Raising a lower bound a few operators at a time: H₄⁻ as a rhombus with sides of 1.45 Å and an angle of 55° at atoms 1 and 3

H₄⁻, as a rhombus with sides of 1.45 Å and an angle of 55° at atoms 1 and 3. We keep all 5 electrons, in 4 localized ROHF/cc-pVDZ orbitals of the doublet. Filled in the mean field: 1 = σ(H2–H1–H4), 2 = σ(H2–H3–H4). Half filled: 3 = s(H2) − s(H4). Empty: 4 = s(H1) − s(H2) + s(H3) − s(H4).

Let a_p and b_p remove an up and a down electron from orbital p, and E_pq = a_p†a_q + b_p†b_q. Then H = Σ h_pq E_pq + ½ Σ (pq|rs) (E_pq E_rs − δ_qr E_ps) is defined by these rounded integrals, with h_pq = h_qp and (pq|rs) = (qp|rs) = (rs|pq). Any others are set to zero. That can drop small repulsion integrals. With that and the rounding, this H is only a model of the active space. Energies are in millihartree.
h11 = −1518, h22 = −1518, h33 = −1285, h44 = −1222, h12 = −185, h14 = 79, h24 = 79
(11|11) = 477, (11|22) = 282, (11|33) = 341, (11|44) = 399, (22|22) = 477, (22|33) = 341, (22|44) = 399, (33|33) = 401, (33|44) = 362, (44|44) = 438
(12|12) = 23, (13|13) = 48, (14|14) = 100, (23|23) = 48, (24|24) = 100, (34|34) = 58
(11|12) = 15, (11|14) = 68, (11|24) = −74, (22|12) = 15, (22|14) = −74, (22|24) = 68, (33|12) = 46, (33|14) = −52, (33|24) = −52, (44|12) = 15, (44|14) = −3, (44|24) = −3
(12|14) = −29, (12|24) = −29, (13|23) = 39, (13|34) = −47, (14|24) = −21, (23|34) = −47

E₀ is the lowest energy of this finite-basis H for N↑ = 3 up and N↓ = 2 down electrons. Write u_p = a_p†a_p and d_p = b_p†b_p for the occupations. ⟨H⟩ is linear in the moments, the expectation values of normal-ordered products, which make up the reduced density matrices (RDMs). As H is real, we can take the state to be real, so that a product and its adjoint have the same moment. Minimizing ⟨H⟩ over all values of the moments that meet a chosen set of necessary conditions is a semidefinite program, and gives a lower bound (the variational 2-RDM method, or bootstrap).

The N-representability conditions that we impose are:
- Sum rules: ⟨(N↑ − 3)X⟩ = ⟨(N↓ − 2)X⟩ = 0, where X is 1, a_p†a_q or b_p†b_q.
- Box bounds: a product of occupations has a moment between 0 and 1, and any other moment is within ±0.5.
- ⟨A†A⟩ ≥ 0 for each single operator A that is a product of one or two creators or annihilators.
- The square O†O has ⟨O†O⟩ ≥ 0 for every real combination O of the operators in a chosen basis, so that their moment matrix ⟨A†B⟩ is positive semidefinite. It has a block for each way of changing N↑ and N↓: a†a (with b†b and 1), a†b, b†a, aa, ba, bb, a†a†, a†b†, b†b†, a, b, a† and b†. Complete blocks give the P (pair), Q (hole pair) and G (particle–hole) conditions.

This H is small enough to diagonalize, so we do that first. To make a trial state, we take the main kets of the exact lowest state, and optimize and round their amplitudes. This trial state, which we don't normalize, gives an upper bound. In its kets, pq creates the singlet pair a_p†b_q† + a_q†b_p†, pp creates a_p†b_p†, and a lone p creates a_p†.
ψ = 200|11 22 3⟩ − 24|11 44 3⟩ − 24|22 44 3⟩ + 17|11 23 4⟩ + 17|13 22 4⟩ − 11|12 44 3⟩ + 6|11 24 3⟩ + 6|14 22 3⟩
Its energy is U ≈ −4091.443, and its correlation energy, counted from its first ket, is 38. The orbitals hold 1.96, 1.96, 1.00 and 0.09 electrons, each rounded separately. By the gap we mean U minus the lower bound, and by a gain or loss a rise or fall of the lower bound. We also solve with complete blocks beforehand, and use that bound and E₀ to judge our progress and decide when to stop.

We start with the operators that come nearest to annihilating ψ, those whose ⟨A†A⟩ in ψ is under 0.5 times its average over all states with this number and spin:
Block a†a: all but the constant, u1, u2, u3, a4†a1, a4†a2, a4†a3, d1, d2, b3†b1, b3†b2, b4†b1 and b4†b2
Block a†b: all but a4†b1 and a4†b2
Block b†a: all but b3†a1, b3†a2, b3†a3, b4†a1, b4†a2 and b4†a3
Block aa: a4a1, a4a2, a4a3
Block ba: all but b1a1, b2a1, b1a2, b2a2, b1a3 and b2a3
Block bb: all but b2b1
Block a†b†: all but a4†b3† and a4†b4†
Block b†b†: all but b3†b4†
Block a: a4
Block b: b3, b4
Block a†: all but a4†
Block b†: b1†, b2†
The bound is then −4483.

At each step we look for single operators or small groups that would rule out the current minimizer, and shortlist them, mainly by cheap estimates that use ψ. We try each candidate by solving again, and keep the one that raises the bound most per operator. Those that we show or work through are picked afterwards: the winner, and a sample that favours large gains and violations. Choices are made before rounding, and ties or very near ties are broken arbitrarily. Gains, losses and computed bounds follow from the rounded gaps, so a very small gain or loss shows as zero. Moments, matrix entries, weights and other diagnostics are each rounded from unrounded values, so they can disagree in the last digits, or show as zero when small. Numbers are computed in floating point unless they are called proved. Proved bounds are rounded outwards, and the windows between them come from the printed numbers, as do percentages. By the minimizer we mean the optimal moments, taken near their analytic centre if they aren't unique.

The dual solution is a certificate: it writes ⟨H⟩ as the bound plus nonnegative terms, such as weighted squares. A term's slack is its value in ψ, so the slacks add up to the gap and show where the bound, or ψ, falls short. In a tight certificate, an operator's square can therefore have a large weight only if the operator nearly annihilates ψ. A certificate's split into squares isn't unique, so squares that we quote in different places can come from different splits.

Step 1. The gap is 392. We try 45 candidates, and show 11.
(a) The minimizer has ⟨a1†b2†b4a4⟩ = 0.5 (0.05 in ψ; coefficient −42 in ⟨H⟩, counting every term with this moment) and ⟨a1†b1†b4a4⟩ = −0.5 (−0.11 in ψ; coefficient 200 in ⟨H⟩). For A = a1†b1†, B = a1†b2† and C = a4†b4†,
⟨A†A⟩ = 1 − ⟨u1⟩ − ⟨d1⟩ + ⟨u1d1⟩ = 0
⟨A†B⟩ = −⟨b1†b2⟩ + ⟨u1b1†b2⟩ = 0, ⟨B†B⟩ = 1 − ⟨u1⟩ − ⟨d2⟩ + ⟨u1d2⟩ = 0
⟨A†C⟩ = ⟨a1†b1†b4a4⟩ = −0.5, ⟨B†C⟩ = ⟨a1†b2†b4a4⟩ = 0.5, ⟨C†C⟩ = 1 − ⟨u4⟩ − ⟨d4⟩ + ⟨u4d4⟩ = 1
So O = A − B + 0.7C has ⟨O†O⟩ = −0.91, against 0.26 in ψ.
Adding a4†b4† would constrain ⟨a1†b1†b4a4⟩, ⟨a2†b2†b4a4⟩, ⟨a1†b2†b4a4⟩, ⟨a2†b1†b4a4⟩ and 4 more, whose box-bound terms have slack 77 + 77 + 19 + 19 + 11 = 203. It gains 303.
(b) The minimizer has ⟨u3b1†b4⟩ = 0.5 (0.03 in ψ; coefficient −104 in ⟨H⟩), ⟨u3d1⟩ = 1 and ⟨u3d4⟩ = 0. For O = b4a3 − 0.4 b1a3,
⟨O†O⟩ = ⟨u3d4⟩ + 0.16⟨u3d1⟩ − 0.8⟨u3b1†b4⟩ = 0.00 + 0.16 − 0.40 = −0.24, against 0.16 in ψ.
Adding b1a3 would constrain ⟨a3†b1†b3a4⟩ and ⟨u3b1†b4⟩, whose box-bound terms have slack 39 + 4 = 43. It gains 60.
(c) The minimizer has ⟨u1b1†b4⟩ = 0.5 (0.03 in ψ; coefficient 136 in ⟨H⟩), ⟨d1a1†a4⟩ = −0.5 (−0.05 in ψ; coefficient 136 in ⟨H⟩), ⟨a1†b1†b4a4⟩ = −0.5 (−0.11 in ψ; coefficient 200 in ⟨H⟩), ⟨d1⟩ = 1, ⟨d4⟩ = 0, ⟨u1d1⟩ = 1, ⟨u1d4⟩ = 0, ⟨u4d1⟩ = 0 and ⟨b1†b4⟩ = 0.5. For O = a1†b1 + a1†b4 − 0.7 a4†b1,
⟨O†O⟩ = [⟨d1⟩ − ⟨u1d1⟩] + [⟨d4⟩ − ⟨u1d4⟩] + 0.49[⟨d1⟩ − ⟨u4d1⟩] + 2[⟨b1†b4⟩ − ⟨u1b1†b4⟩] + 1.4⟨d1a1†a4⟩ + 1.4⟨a1†b1†b4a4⟩ = 0.00 + 0.00 + 0.49 + 0.00 − 0.70 − 0.70 = −0.91, against 0.27 in ψ.
Adding a4†b1 would constrain ⟨a1†b1†b4a4⟩, ⟨a3†b1†b3a4⟩, ⟨a2†b1†b4a4⟩, ⟨d1a1†a4⟩ and 2 more, whose box-bound terms have slack 77 + 39 + 19 + 7 + 5 = 147. It gains 207.
Gains from other candidates: u2 → 89; u3 → 89; a4†a3 → 127; b4†a1 → 140; a2a1 → 40; b2b1 → 46; b1 → 22; b1 and b2 → 44.
We keep a4†b4†. The new certificate has a4†b4† in the square of a1†b1† + a2†b2† + 0.34 a4†b4† + 0.24 a4†b1† + …, with weight 298, and its cross terms with a4†b4† supply all of the coefficient 200 of ⟨a2†b2†b4a4⟩ in ⟨H⟩.

Step 2. The gap is 89.1. We try 28 candidates, and show 9.
Terms with most slack, taking at most one from each block: 94(0.5 − ⟨a3†b1†b3a4⟩) has 39; 94(0.5 − ⟨a3†b2†b3a4⟩) has 39.
(a) The minimizer has ⟨a3†b1†b3a4⟩ = 0.5 (0.08 in ψ; coefficient −94 in ⟨H⟩) and ⟨a3†b2†b3a4⟩ = 0.5 (0.08 in ψ; coefficient −94 in ⟨H⟩). For A = a3†b3, B = a4†b1 and C = a4†b2,
⟨A†A⟩ = ⟨d3⟩ − ⟨u3d3⟩ = 0.00
⟨A†B⟩ = −⟨a3†b1†b3a4⟩ = −0.5, ⟨B†B⟩ = ⟨d1⟩ − ⟨u4d1⟩ = 0.95
⟨A†C⟩ = −⟨a3†b2†b3a4⟩ = −0.5, ⟨B†C⟩ = ⟨b1†b2⟩ − ⟨u4b1†b2⟩ = 0, ⟨C†C⟩ = ⟨d2⟩ − ⟨u4d2⟩ = 0.95
So O = A + 0.4B + 0.4C has ⟨O†O⟩ = −0.50, against 0.19 in ψ.
Adding a4†b1 and a4†b2 would constrain ⟨a3†b1†b3a4⟩ and ⟨a3†b2†b3a4⟩, whose box-bound terms have slack 39 + 39 = 78. They gain 80.1, and separately they gain 38.5 and 38.5.
(b) The minimizer has ⟨a3†b1†b3a4⟩ = 0.5 (0.08 in ψ; coefficient −94 in ⟨H⟩), ⟨u3⟩ = 1.00, ⟨u4⟩ = 0.05, ⟨d1⟩ = 0.97, ⟨d3⟩ = 0.04, ⟨u3d1⟩ = 0.97 and ⟨u4d3⟩ = 0.04. For O = a3†b1† − 0.4 a4†b3†,
⟨O†O⟩ = [1 − ⟨u3⟩ − ⟨d1⟩ + ⟨u3d1⟩] + 0.16[1 − ⟨u4⟩ − ⟨d3⟩ + ⟨u4d3⟩] − 0.8⟨a3†b1†b3a4⟩ = 0.00 + 0.15 − 0.40 = −0.25, against 0.094 in ψ.
Adding a4†b3† would constrain ⟨a3†b1†b3a4⟩ and ⟨a3†b2†b3a4⟩, whose box-bound terms have slack 39 + 39 = 78. It gains 84.3.
Gains from other candidates: a4†a1 → 0.9; a4†a2 → 0.9; a4†a3 → 76.2; a4†b2 → 38.5; b3†a3 → 76.5; b2a2 → 0.4; b1a3 and b2a3 → 57.2.
We keep a4†b3†. To see why a3†b2† and a4†b3† go together, note that a3†b2†|11 23 4⟩ = a4†b3†|11 22 3⟩. These kets have amplitudes 17 and 200 in ψ, so they cancel in a3†b2† − 0.085 a4†b3†. Its square averages to 0.000012 in ψ, against 0.0068 for a3†b2† alone. The new certificate has a4†b3† in the square of a3†b1† + a3†b2† + 0.21 a1†b3† − 0.21 a4†b3† + …, with weight 222, and its cross terms with a4†b3† supply all of the coefficient −94 of ⟨a3†b2†b3a4⟩ in ⟨H⟩.

If a square averages to −v at the minimizer, forcing it up to zero should raise the bound by about kv²/2, where k is its stiffness. A new operator often gains more than that, since it allows other squares too. One extra solve gives the stiffness of every square: 1/k = gᵀ(∇²Φ)⁻¹g, where g is the gradient of that average with respect to the independent moments, and Φ = −μ Σ log det is the interior-point solver's barrier, summed over the blocks and scalar inequalities, at the central path's point with μ = gap/200. These estimates can be a poor guide, so we leave them out at steps where box bounds account for much of the gap, and out of a step's table, or its set of worked examples, if that has an estimate far above the gap.

Step 3. The gap is 4.77. We try 22 candidates, and show 10.
Terms with most slack: the square of b1†b4 − b2†b4 + 0.62 b1†b2 − 0.62 b2†b1 + … with weight 27 has 2.4; the square of a1†b1† + a2†b2† + 0.32 a4†b4† + 0.17 a4†b1† + … with weight 313 has 0.5.
The off-diagonal moments that lower the minimizer's energy most, relative to ψ, are ⟨d2a1†a4⟩ = −0.026 (−0.055 in ψ; coefficient −148 in ⟨H⟩), ⟨d1a2†a4⟩ = −0.026 (−0.055 in ψ; coefficient −148 in ⟨H⟩) and ⟨a1†b1†b4a4⟩ = −0.132 (−0.114 in ψ; coefficient 200 in ⟨H⟩).
The minimizer has ⟨a1†a4⟩ = −0.026 (−0.054 in ψ; coefficient 158 in ⟨H⟩) and ⟨a2†a4⟩ = −0.026 (−0.054 in ψ; coefficient 158 in ⟨H⟩). For A = a3†a4, B = a3†a1, C = a3†a2 and D = b3†b2,
⟨A†A⟩ = ⟨u4⟩ − ⟨u3u4⟩ = 0.0186
⟨A†B⟩ = ⟨a1†a4⟩ − ⟨u3a1†a4⟩ = 0.0092, ⟨B†B⟩ = ⟨u1⟩ − ⟨u1u3⟩ = 0.0186
⟨A†C⟩ = ⟨a2†a4⟩ − ⟨u3a2†a4⟩ = 0.0092, ⟨B†C⟩ = ⟨a1†a2⟩ − ⟨u3a1†a2⟩ = −0.0064, ⟨C†C⟩ = ⟨u2⟩ − ⟨u2u3⟩ = 0.0186
⟨A†D⟩ = ⟨a3†b2†b3a4⟩ = 0.092, ⟨B†D⟩ = ⟨a1†b3†b2a3⟩ = 0.003, ⟨C†D⟩ = ⟨a2†b3†b2a3⟩ = 0.001, ⟨D†D⟩ = ⟨d2⟩ − ⟨d2d3⟩ = 0.94
So O = A − 0.6B − 0.6C − 0.1D has ⟨O†O⟩ = −0.0032, against 0.018 in ψ.
Adding b3†b2 would give the enlarged matrix the lowest eigenvalue −0.0048, whose eigenvector's square has stiffness 23000, which suggests a gain of 0.26. It gains 0.19.
Other candidates:
add | lowest eigenvector of the enlarged matrix | eigenvalue −v | eigenvector's square in ψ | k | kv²/2 | gain
a4†a1, a4†a2 | 0.7 b1†b4 − 0.7 b2†b4 + 0.1 a4†a1 − 0.1 a4†a2 + … | −0.034 | 0.0013 | 5400 | 3.1 | 3.17
a4†a3 | 0.6 b1†b3 + 0.6 b2†b3 − 0.3 b4†b3 − 0.1 a4†a3 + … | −0.011 | 0.0003 | 16000 | 1.0 | 0.62
b4†b1 | 0.6 a1†a4 + 0.4 a1†a2 − 0.4 b2†b4 + 0.07 b4†b1 + … | −0.0022 | 0.017 | 34000 | 0.08 | 0.13
a4†b1 | 0.8 a1†b4 − 0.4 a2†b4 − 0.4 a3†b3 − 0.2 a4†b1 + … | −0.020 | 0.0029 | 4500 | 0.90 | 1.58
a4†b2 | 0.8 a2†b4 − 0.4 a1†b4 − 0.4 a3†b3 − 0.2 a4†b2 + … | −0.020 | 0.0029 | 4500 | 0.90 | 1.58
b1a1, b2a1, b2a2 | b4a4 + 0.1 b2a2 + 0.1 b1a1 + 0.07 b4a1 + … | −0.025 | 0.0042 | 6100 | 1.9 | 1.93
b1a1, b2a2 | b4a4 + 0.1 b1a1 + 0.1 b2a2 + 0.06 b1a4 + … | −0.021 | 0.0068 | 7700 | 1.7 | 1.64
b2a2 | b4a4 + 0.2 b4a1 + 0.1 b2a2 + 0.1 b2a4 + … | −0.0045 | 0.018 | 8200 | 0.08 | 0.08
a1†a3†, a2†a3† | 0.7 a1†a3† − 0.7 a2†a3† | −0.0064 | 0 | 58000 | 1.2 | 0.58
We keep a4†a1 and a4†a2. Note that b1†b4|22 44 3⟩ = a4†a1|11 22 3⟩. These kets have amplitudes −24 and 200 in ψ, so they cancel in b1†b4 + 0.12 a4†a1. Its square averages to 0.0037 in ψ, against 0.017 for b1†b4 alone. The new certificate has a4†a1 in the square of b1†b4 − 0.82 b2†b4 − 0.67 a2†a1 + 0.2 a4†a1 + …, with weight 60, and its cross terms with a4†a1 supply −20 of the coefficient −42 of ⟨a1†b2†b4a4⟩ in ⟨H⟩.

Step 4. The gap is 1.602. We try 23 candidates, and show 13.
(a) The minimizer has ⟨u3a1†a2⟩ = 0.0150 (0.010 in ψ; coefficient 14 in ⟨H⟩), ⟨u3a1†a4⟩ = −0.066 (−0.054 in ψ; coefficient −10 in ⟨H⟩), ⟨u3⟩ = 0.9841, ⟨u1u3⟩ = 0.9626, ⟨u2u3⟩ = 0.9626, ⟨u3u4⟩ = 0.04 and ⟨u3a2†a4⟩ = −0.066. For O = a1†a3 + a2†a3 − 0.14 a4†a3,
⟨O†O⟩ = [⟨u3⟩ − ⟨u1u3⟩] + [⟨u3⟩ − ⟨u2u3⟩] + 0.0196[⟨u3⟩ − ⟨u3u4⟩] − 2⟨u3a1†a2⟩ + 0.28⟨u3a1†a4⟩ + 0.28⟨u3a2†a4⟩ = 0.0215 + 0.0215 + 0.0185 − 0.0300 − 0.0185 − 0.0185 = −0.0055, against 0.0078 in ψ.
Adding a4†a3 would give eigenvalue −0.0064 and stiffness 36000, so we expect 0.74. It gains 0.480.
(b) The minimizer has ⟨u4a1†a2⟩ = 0.005 (0.010 in ψ; coefficient 72 in ⟨H⟩) and ⟨u1u4⟩ = 0.037 (0.033 in ψ). For A = a1†a4, B = a2†a4, C = b4†b1 and D = b4†b2,
⟨A†A⟩ = ⟨u4⟩ − ⟨u1u4⟩ = 0.0215
⟨A†B⟩ = −⟨u4a1†a2⟩ = −0.0046, ⟨B†B⟩ = ⟨u4⟩ − ⟨u2u4⟩ = 0.0215
⟨A†C⟩ = ⟨a1†b1†b4a4⟩ = −0.118, ⟨B†C⟩ = ⟨a2†b1†b4a4⟩ = 0.051, ⟨C†C⟩ = ⟨d1⟩ − ⟨d1d4⟩ = 0.95
⟨A†D⟩ = ⟨a1†b2†b4a4⟩ = 0.051, ⟨B†D⟩ = ⟨a2†b2†b4a4⟩ = −0.118, ⟨C†D⟩ = ⟨b1†b2⟩ − ⟨d4b1†b2⟩ = −0.003, ⟨D†D⟩ = ⟨d2⟩ − ⟨d2d4⟩ = 0.95
So O = A − B + 0.2C − 0.2D has ⟨O†O⟩ = −0.0068, against 0.0027 in ψ.
Adding b4†b1 and b4†b2 would give eigenvalue −0.0085 and stiffness 42000, so we expect 1.5. They gain 0.981, and separately they gain 0.182 and 0.182.
Gains from other candidates: the constant → 0.322; u2 → 0.296; u3 → 0.357; d1 → 0.316; b3†b2 → 0.111; b4†b2 → 0.182; a4†b2 → 0.051; a1†a2† and a2†a4† → 0.369; a1†a3† and a2†a3† → 0.684; a1†a3†, a2†a3† and a3†a4† → 1.106; a1†a3† and a3†a4† → 0.369.
We keep b4†b1 and b4†b2. Note that a1†a4|22 44 3⟩ = b4†b1|11 22 3⟩. These kets have amplitudes −24 and 200 in ψ, so they cancel in a1†a4 + 0.12 b4†b1. Its square averages to 0.0059 in ψ, against 0.019 for a1†a4 alone. The new certificate has b4†b1 in the square of a2†a4 − 0.96 a1†a4 − 0.82 b1†b4 − 0.17 b4†b1 + …, with weight 82, and its cross terms with b4†b1 supply −27 of the coefficient −42 of ⟨a2†b1†b4a4⟩ in ⟨H⟩.

Step 5. The gap is 0.621. We try 21 candidates, and show 8.
Off the diagonal, the energy is lowered most by ⟨d1b2†b4⟩ = 0.037 (0.032 in ψ; coefficient −90 in ⟨H⟩), ⟨d2b1†b4⟩ = 0.037 (0.032 in ψ; coefficient −90 in ⟨H⟩), ⟨a1†b1†b4a4⟩ = −0.1157 (−0.1135 in ψ; coefficient 200 in ⟨H⟩) and ⟨a2†b2†b4a4⟩ = −0.1157 (−0.1135 in ψ; coefficient 200 in ⟨H⟩).
add | eigenvector | −v | in ψ | k | kv²/2 | gain
u1, u3 | 0.5 a2†a4 + 0.4 a1†a2 + 0.4 u3 + 0.4 a1†a4 + … | −0.0049 | 0.00043 | 35000 | 0.42 | 0.458
u2, u3 | 0.5 a1†a4 + 0.4 a2†a1 + 0.4 u3 + 0.4 a2†a4 + … | −0.0049 | 0.00043 | 35000 | 0.42 | 0.458
u3 | 0.5 a1†a4 + 0.5 a2†a4 + 0.4 a1†a2 + 0.07 u3 + … | −0.0025 | 0.00036 | 85000 | 0.27 | 0.324
a4†a3 | 0.5 b1†b3 + 0.5 b2†b3 − 0.5 b4†b3 − 0.1 a4†a3 + … | −0.0017 | 0.00061 | 30000 | 0.043 | 0.048
a4†b2 | 0.6 a2†b4 + 0.6 a4†b4 − 0.5 a3†b3 − 0.1 a4†b2 + … | −0.0018 | 0.00002 | 8800 | 0.014 | 0.075
a1†a2†, a1†a4† | 0.7 a1†a2† − 0.7 a1†a4† | −0.0024 | 0 | 50000 | 0.14 | 0.159
a1†a3†, a3†a4† | 0.7 a1†a3† − 0.7 a3†a4† | −0.0024 | 0 | 50000 | 0.14 | 0.159
a2†a3†, a3†a4† | 0.7 a2†a3† − 0.7 a3†a4† | −0.0024 | 0 | 50000 | 0.14 | 0.159
We keep u3, which counts the up electrons in s(H2) − s(H4).

Step 6. The gap is 0.297. We try 14 candidates, and show 9.
Terms with most slack: the square of a1†a2 + a2†a1 − 0.93 b1†b2 − 0.93 b2†b1 + … with weight 67 has 0.16.
add | eigenvector | −v | in ψ | k | kv²/2 | gain
1 | 0.5 u3 + 0.3 a1†a2 + 0.3 a2†a1 − 0.5 + … | −0.0019 | 0.00049 | 81000 | 0.15 | 0.159
u1 | 0.5 a1†a2 + 0.4 u3 − 0.4 u1 − 0.4 b2†b1 + … | −0.0023 | 0.00081 | 37000 | 0.10 | 0.134
u2 | 0.5 a2†a1 + 0.4 u3 − 0.4 u2 − 0.4 b1†b2 + … | −0.0023 | 0.00081 | 37000 | 0.10 | 0.134
a4†b1 | 0.6 a1†b4 − 0.5 a3†b3 + 0.5 a4†b4 − 0.1 a4†b1 + … | −0.00087 | 0.000005 | 18000 | 0.007 | 0.035
a4†b2 | 0.6 a2†b4 − 0.5 a3†b3 + 0.5 a4†b4 − 0.1 a4†b2 + … | −0.00087 | 0.000005 | 18000 | 0.007 | 0.035
a1†a2†, a1†a4† | 0.7 a1†a2† − 0.7 a1†a4† | −0.00017 | 0 | 85000 | 0.001 | 0.001
a1†a2†, a2†a4† | 0.7 a1†a2† + 0.7 a2†a4† | −0.00017 | 0 | 85000 | 0.001 | 0.001
a1†a3†, a2†a3† | 0.7 a1†a3† − 0.7 a2†a3† | −0.00062 | 0 | 110000 | 0.021 | 0.062
a1†a3†, a3†a4† | 0.7 a1†a3† − 0.7 a3†a4† | −0.00017 | 0 | 85000 | 0.001 | 0.001
We keep the constant.

With 8 operators added, the bound is −4091.581 and the gap is 0.138. We stop here, because little is left to gain in this way.

To judge what completing one block would gain, we can add up kv²/2 over the negative eigenvectors that it would have at the last minimizer:
block | lowest eigenvalue | Σ kv²/2 | gain
a†a | −0.0010 | 0.067 | 0.049
a†b | −0.0011 | 0.046 | 0.114
b†a | 0.0007 | 0 | 0.000
aa | 0.019 | 0 | 0.000
ba | 0.0001 | 0 | 0.000
bb | 0.0006 | 0 | 0.000
a†a† | −0.00093 | 0.095 | 0.108
b†b† | 0.0006 | 0 | 0.000
Completing every block, which gives all of P, Q and G, would leave a gap of 0.020. Adding the T1 and T2 conditions as well, ⟨O†O + OO†⟩ ≥ 0 for every cubic O, would leave 0.020.

The sum-of-squares certificate for the conditions that we chose, rounded to rational numbers and verified in exact arithmetic, proves E₀ ≥ −4091.582. These are some of its main squares:
weight | operator | slack
481 | a2†b2† + 0.24 a1†b1† + 0.22 a4†b2† + 0.21 a2†b1† + … | 0.005
453 | a1†b1† + 0.23 a4†b1† + 0.2 a1†b2† + 0.12 a4†b4† + … | 0.003
236 | a3†b1† + a3†b2† + 0.24 a1†b3† + 0.24 a2†b3† + … | 0.003
96 | a2†a4 − 0.84 a1†a4 − 0.67 b1†b4 + 0.53 b2†b4 + … | 0.077
58 | b2†b4 + 0.6 b2†b1 − 0.58 a1†a2 + 0.55 b1†b2 + … | 0.016
31 | b1†b4 + 0.8 b1†b2 + 0.8 b2†b1 − 0.76 a1†a2 + … | 0.010
Since a2†b2† puts an electron into the nearly full σ(H2–H3–H4), it nearly annihilates ψ, and its square averages to only 0.014 there.

With the trial state, we have proved −4091.582 ≤ E₀ ≤ −4091.443, a window of 0.139, or 0.37% of ψ's correlation energy. Our earlier diagonalization gave E₀ ≈ −4091.464, so the lower bound is off by 0.118 and the upper by 0.021.